Stacking of close-packed layers, with J₁, J₂, J₃, K and L

An infinite stack of close-packed layers has each layer in position A, B or C, unlike the one below. Let σᵢ = +1 if the step to layer i is A→B, B→C or C→A, and −1 otherwise. The energy is the sum over i of w = −J₁σᵢ₋₁σᵢ − J₂σᵢ₋₂σᵢ − J₃σᵢ₋₃σᵢ − Kσᵢ₋₃σᵢ₋₂σᵢ₋₁σᵢ − Lσᵢ₋₄σᵢ₋₃σᵢ₋₁σᵢ. Bound the least energy per layer, E₀, over all sequences, for (J₁, J₂, J₃, K, L) = (6, 3, −5, −4, −2), (4, −1, −2, −3, −2) and (−3, −1, 1, −1, −1).

Call a layer h if its two neighbours have the same position, and c otherwise. Then σ changes sign exactly at the h layers, so the letters fix every term. A sequence is a walk v → v′ on 8 states, the last three symbols, and w(x) is the cost of appending x. For any function u, u(v′) − u(v) telescopes, so E₀ ≥ min [w + u(v′) − u(v)] over all steps. Any cycle's mean cost is an upper bound, and the best u reaches the minimum mean cycle.

For (6, 3, −5, −4, −2), no step is cheaper than appending c to hhc, so E₀ ≥ −6 − 3 − 5 − 4 − 2 = −20. Let fₖ(v) = min [w + fₖ₋₁(v′)], with f₀ = 0, be the least cost of k steps from v.

v | w(c) | w(h) | f₁ | f₂ | f₃ | f₄
ccc | 2 | −2 | −2 | −4 | −20 | −22
cch | −2 | 2 | −2 | −18 | −20 | −22
chc | −16 | 16 | −16 | −18 | −20 | −32
chh | 0 | 0 | 0 | −20 | −24 | −26
hcc | −2 | 2 | −2 | −4 | −16 | −22
hch | −6 | 6 | −6 | −22 | −24 | −26
hhc | −20 | 20 | −20 | −22 | −24 | −36
hhh | −4 | 4 | −4 | −24 | −26 | −28

Cutting the walk into free pieces of k steps gives E₀ ≥ min fₖ/k = −20, −12, −26/3, −9. Karp's algorithm finds the cycle (ccch) = 8H, which gives E₀ ≤ −11/2, leaving gaps of 102%, 46%, 22%, 25%. Gaps are relative to the full range of the energy per layer, from the minimum to the maximum mean cycle, 85/6. Take u = min [fₖ + (11/2)k] over k = 0 to 4. Then no excess Δ = w + u(v′) − u(v) + 11/2 is negative:

v | u | Δ(c) | Δ(h)
ccc | −7/2 | 15/2 | 0
cch | −7 | 0 | 11/2
chc | −21/2 | 0 | 21
chh | −9 | 0 | 3/2
hcc | 0 | 0 | 1/2
hch | −11 | 0 | 27/2
hhc | −29/2 | 0 | 29
hhh | −13 | 0 | 19/2

Δ vanishes along cch → chc → hcc → ccc → cch, which repeats (ccch), the polytype 8H with layers ABCABACB, so E₀ = (J₃ − J₁)/2 = −11/2. No other cycle ties. A cheapest fault, …(ccch) cch (ccch)…, pays 1/2 on hcc → cch. Now vary J₂ alone. As E₀ is concave, certificates at the crossings and limits (not shown) prove the whole table.

a ground state | E₀ | range
(ch) = 4H | 2 + J₂ | J₂ ≤ −25/2
(cch) = 6H | (J₂ − 19)/3 | −25/2 ≤ J₂ ≤ 5/2
(ccch) = 8H | −11/2 | 5/2 ≤ J₂ ≤ 13/2
(ccchhh) = 12H | (−10 − J₂)/3 | 13/2 ≤ J₂ ≤ 25/2
(c) = 3C | 5 − J₂ | J₂ ≥ 25/2

For (4, −1, −2, −3, −2), no step is cheaper than appending c to hhc, so E₀ ≥ −4 + 1 − 2 − 3 − 2 = −10.

v | w(c) | w(h) | f₁ | f₂ | f₃ | f₄
ccc | 4 | −4 | −4 | −6 | −12 | −16
cch | −2 | 2 | −2 | −8 | −12 | −12
chc | −6 | 6 | −6 | −6 | −10 | −14
chh | −4 | 4 | −4 | −14 | −14 | −18
hcc | 0 | 0 | 0 | −4 | −8 | −12
hch | −6 | 6 | −6 | −12 | −12 | −16
hhc | −10 | 10 | −10 | −10 | −14 | −18
hhh | −8 | 8 | −8 | −18 | −18 | −22

So E₀ ≥ min fₖ/k = −10, −9, −6, −11/2. Karp's algorithm finds the cycle (ccchh) = 5H, which gives E₀ ≤ −16/5, leaving gaps of 61%, 52%, 25%, 21%. Gaps are relative to the full range, 56/5. Take u = min [fₖ + (16/5)k] over k = 0 to 4. Then no excess Δ = w + u(v′) − u(v) + 16/5 is negative:

v | u | Δ(c) | Δ(h)
ccc | −16/5 | 36/5 | 0
cch | −12/5 | 4/5 | 0
chc | −14/5 | 0 | 32/5
chh | −38/5 | 0 | 16/5
hcc | 0 | 0 | 4/5
hch | −28/5 | 0 | 36/5
hhc | −34/5 | 0 | 72/5
hhh | −58/5 | 0 | 56/5

Δ vanishes along chh → hhc → hcc → ccc → cch → chh, which repeats (ccchh), the polytype 5H with layers ABCAB, so E₀ = (3K + 3L − J₁ − J₂ − J₃)/5 = −16/5. No other cycle ties. A cheapest fault, …(ccchh) cchh (ccchh)…, pays 4/5 on hcc → cch. Now vary J₂ alone.

a ground state | E₀ | range
(ch) = 4H | 1 + J₂ | J₂ ≤ −5
(cch) = 6H | (J₂ − 7)/3 | −5 ≤ J₂ ≤ −2
(ccchh) = 5H | (−17 − J₂)/5 | −2 ≤ J₂ ≤ 3
(ccchhh) = 12H | (−9 − J₂)/3 | 3 ≤ J₂ ≤ 9
(c) = 3C | 3 − J₂ | J₂ ≥ 9

For (−3, −1, 1, −1, −1), no step is cheaper than appending h to ccc, so E₀ ≥ −3 − 1 + 1 − 1 − 1 = −5.

v | w(c) | w(h) | f₁ | f₂ | f₃ | f₄
ccc | 5 | −5 | −5 | −10 | −11 | −12
cch | 5 | −5 | −5 | −6 | −7 | −10
chc | 5 | −5 | −5 | −8 | −9 | −10
chh | 1 | −1 | −1 | −2 | −5 | −8
hcc | 3 | −3 | −3 | −8 | −9 | −10
hch | 3 | −3 | −3 | −4 | −5 | −8
hhc | 3 | −3 | −3 | −6 | −7 | −8
hhh | −1 | 1 | −1 | −4 | −7 | −8

So E₀ ≥ min fₖ/k = −5, −5, −11/3, −3. Karp's algorithm finds the cycle (chhh) = 8H, which gives E₀ ≤ −2, leaving gaps of 43%, 43%, 24%, 14%. Gaps are relative to the full range, 7. Take u = min [fₖ + 2k] over k = 0 to 4. Then no excess Δ = w + u(v′) − u(v) + 2 is negative:

v | u | Δ(c) | Δ(h)
ccc | −6 | 7 | 0
cch | −3 | 6 | 0
chc | −4 | 7 | 0
chh | 0 | 1 | 0
hcc | −4 | 3 | 0
hch | −1 | 2 | 0
hhc | −2 | 3 | 0
hhh | −1 | 0 | 3

Δ vanishes along hhh → hhc → hch → chh → hhh, which repeats (chhh), the polytype 8H with layers ABCBCBAB, so E₀ = (J₁ − J₃)/2 = −2. No other cycle ties. A cheapest fault, …(chhh) chhchhh (chhh)…, pays 1 on chh → hhc. Now vary J₃ alone.

a ground state | E₀ | range
(h) = 2H | J₃ | J₃ ≤ −2
(cchhh) = 10H | (J₃ − 8)/5 | −2 ≤ J₃ ≤ 1/7
(chhh) = 8H | (−3 − J₃)/2 | 1/7 ≤ J₃ ≤ 5/3
(chh) = 9R | (−2 − 3J₃)/3 | J₃ ≥ 5/3